Ground-space overlaps and the gap of a 4-state chain with a matrix-product ground state

On an infinite chain with the states |0⟩, |1⟩, |2⟩, |3⟩, Ω has amplitudes ⋯A(s₁)A(s₂)⋯, where
A(0) = [[0,1], [−3,0]]
A(1) = [[2,0], [0,3]]
A(2) = [[0,2], [2,0]]
A(3) = [[1,0], [0,−2]]
In H = Σhᵢ, each h projects 2 adjacent sites on the kernel of their density matrix in Ω. Bound the bulk gap Δ.

All bounds are rounded outwards (lower ones down, upper ones up). Percentages come from the printed bounds.

The entries of A(s₁)A(s₂) give the 2-site states that occur in Ω:
(1,1): −3|00⟩ + 2|02⟩ + 4|11⟩ + 2|13⟩ − 6|20⟩ + 4|22⟩ + 2|31⟩ + |33⟩
(1,2): 3|01⟩ − 2|03⟩ + 2|10⟩ + 4|12⟩ + 6|21⟩ − 4|23⟩ + |30⟩ + 2|32⟩
(2,1): −6|01⟩ − 3|03⟩ − 9|10⟩ + 6|12⟩ + 4|21⟩ + 2|23⟩ + 6|30⟩ − 4|32⟩
(2,2): −3|00⟩ − 6|02⟩ + 9|11⟩ − 6|13⟩ + 2|20⟩ + 4|22⟩ − 6|31⟩ + 4|33⟩
They span 4 of 16 dimensions. Products of length 1 span all 2×2 matrices and 2 sites have exactly 4 zero-energy states. So on any longer stretch those differ only by their end indices, and Ω is the infinite chain's only one.

Lower bounds. Let εₘ be the least nonzero level of m consecutive terms with open ends. Terms more than 1 apart commute, so their products are ≥ 0, and ‖h‖ ≤ 1. Squaring the block and adding its translates, as Knabe did, then gives Δ ≥ (mεₘ − 1)/(m − 1). A semidefinite program also finds a γ for which H² − γH splits into positive m-term pieces and positive distant products, so Δ ≥ γ.
m | largest matrix | εₘ ≥ | Knabe | unknowns in the program | γ | seconds
2 | 32 | 0.7320 | 0.464 | 42 | 0.4712 | 0.02
3 | 128 | 0.6245 | 0.436 | 930 | 0.47372 | 1
4 | 512 | 0.5718 | 0.429 | – | not run | 0.3

The transfer map E(X) = ΣA(s)XA(s)ᵀ is [[5,5], [13,13]] on X₁₁,X₂₂ and [[4,1], [1,4]] on X₁₂,X₂₁. From x(x − 3)(x − 5)(x − 18) = 0 its top eigenvalue is λ = 18, with left eigenvector L = diag(1, 1) and right R = diag(5, 13). The next in modulus is 5, so the correlation length is 0.781.

Inner products of n-site ground states are entries of Eⁿ, here block by block:
E²: [[90,90], [234,234]]; [[17,8], [8,17]]
E³: [[1620,1620], [4212,4212]]; [[76,49], [49,76]]
E⁴: [[29160,29160], [75816,75816]]; [[353,272], [272,353]]
They fix δ = ‖G_XY G_YZ − G_XYZ‖, where G projects on the zero-energy states of adjacent stretches X, Y, Z. Following Fannes, Nachtergaele and Werner, cover the chain by blocks XY of m terms, s = |X| = |Z| sites apart. Each is at least εₘ(1 − G), and those projectors add up to an operator with gap at least 1 − 2δ. Averaging over the s placements gives Δ ≥ (s/m)εₘ(1 − 2δ):
2+1+2 sites: δ ≤ 0.285, Δ ≥ (2/2)·0.7320·0.43 ≥ 0.314
2+2+2 sites: δ ≤ 0.081, Δ ≥ (2/3)·0.6245·0.838 ≥ 0.348
3+2+3 sites: δ ≤ 0.0815, Δ ≥ (3/4)·0.5718·0.837 ≥ 0.358
Nachtergaele's martingale method instead sorts an excitation by the leftmost site Z at which it leaves the ground space. If YZ has n sites and m terms, X is infinite and δ√n < 1, then Δ ≥ εₘ(1 − δ√n)²/m:
∞+2+1 sites: δ ≤ 0.0785, δ√3 ≤ 0.136, Δ ≥ 0.7320·0.864²/2 ≥ 0.273
∞+3+1 sites: δ ≤ 0.0222, δ√4 ≤ 0.045, Δ ≥ 0.6245·0.955²/3 ≥ 0.189
∞+4+1 sites: δ ≤ 0.00625, δ√5 ≤ 0.014, Δ ≥ 0.5718·0.986²/4 ≥ 0.138

One site has density matrix [[58,0,−4,0], [0,137,0,−68], [−4,0,72,0], [0,−68,0,57]]/324. A single mode Σₓe^(ikx)(Oₓ − ⟨O⟩)Ω is orthogonal to Ω, so Δ is at most its energy f/S, where f and S are the Fourier sums over all x of ⟨O₀†HOₓ⟩ and of the connected Cₓ = ⟨O₀†Oₓ⟩. Cₓ and S come from unrounded values. The 9 best distinct bounds from the |s⟩⟨t|, with k the best multiple of π/2 or π/3 for each O:
O | ⟨O⟩ | C₀, C₁, C₂ | f | k | S | Δ ≤
|0⟩⟨1| | 0 | 137/324, 29/486, 0.00934 | 0.570 + 0.0189 cos k | 0 | 0.564 | 1.05
|0⟩⟨2| | −1/81 | 0.222, −244/6561, 0 | 0.353 − 0.0865 cos k | π | 0.296 | 1.49
|0⟩⟨3| | 0 | 19/108, −29/1458, −0.00605 | 0.2331 − 0.09777 cos k | π/3 | 0.1659 | 1.12
|1⟩⟨0| | 0 | 29/162, 29/486, 0.00934 | 0.2208 + 0.07885 cos k | 0 | 562/1755 | 0.936
|1⟩⟨2| | 0 | 2/9, 2/27, 0.0217 | 0.2741 + 0.07250 cos k | 0 | 0.4310 | 0.805
|1⟩⟨3| | −17/81 | 0.132, 260/6561, 0 | 0.178 + 0.0732 cos k | 0 | 0.211 | 1.20
|2⟩⟨0| | −1/81 | 0.179, −244/6561, 0 | 0.273 − 0.0845 cos k | π | 0.253 | 1.42
|2⟩⟨1| | 0 | 137/324, 2/27, 0.0217 | 0.5203 + 0.01395 cos k | 0 | 0.6316 | 0.846
|2⟩⟨3| | 0 | 19/108, −2/81, −29/8748 | 0.2115 − 0.1007 cos k | 0 | 0.1193 | 0.929
Optimizing a plane wave of one tensor that replaces the A's on 1, 2, 3, 4 sites (12, 48, 192, 768 parameters, 3 s) gives Δ ≤ 0.47412, 0.47405, 0.47405, 0.47405 at k = 0.

So 0.47372 ≤ Δ ≤ 0.47405, a width of 0.070% of the upper bound. Overlapping blocks reach 76% of the upper bound, and the martingale method 58%.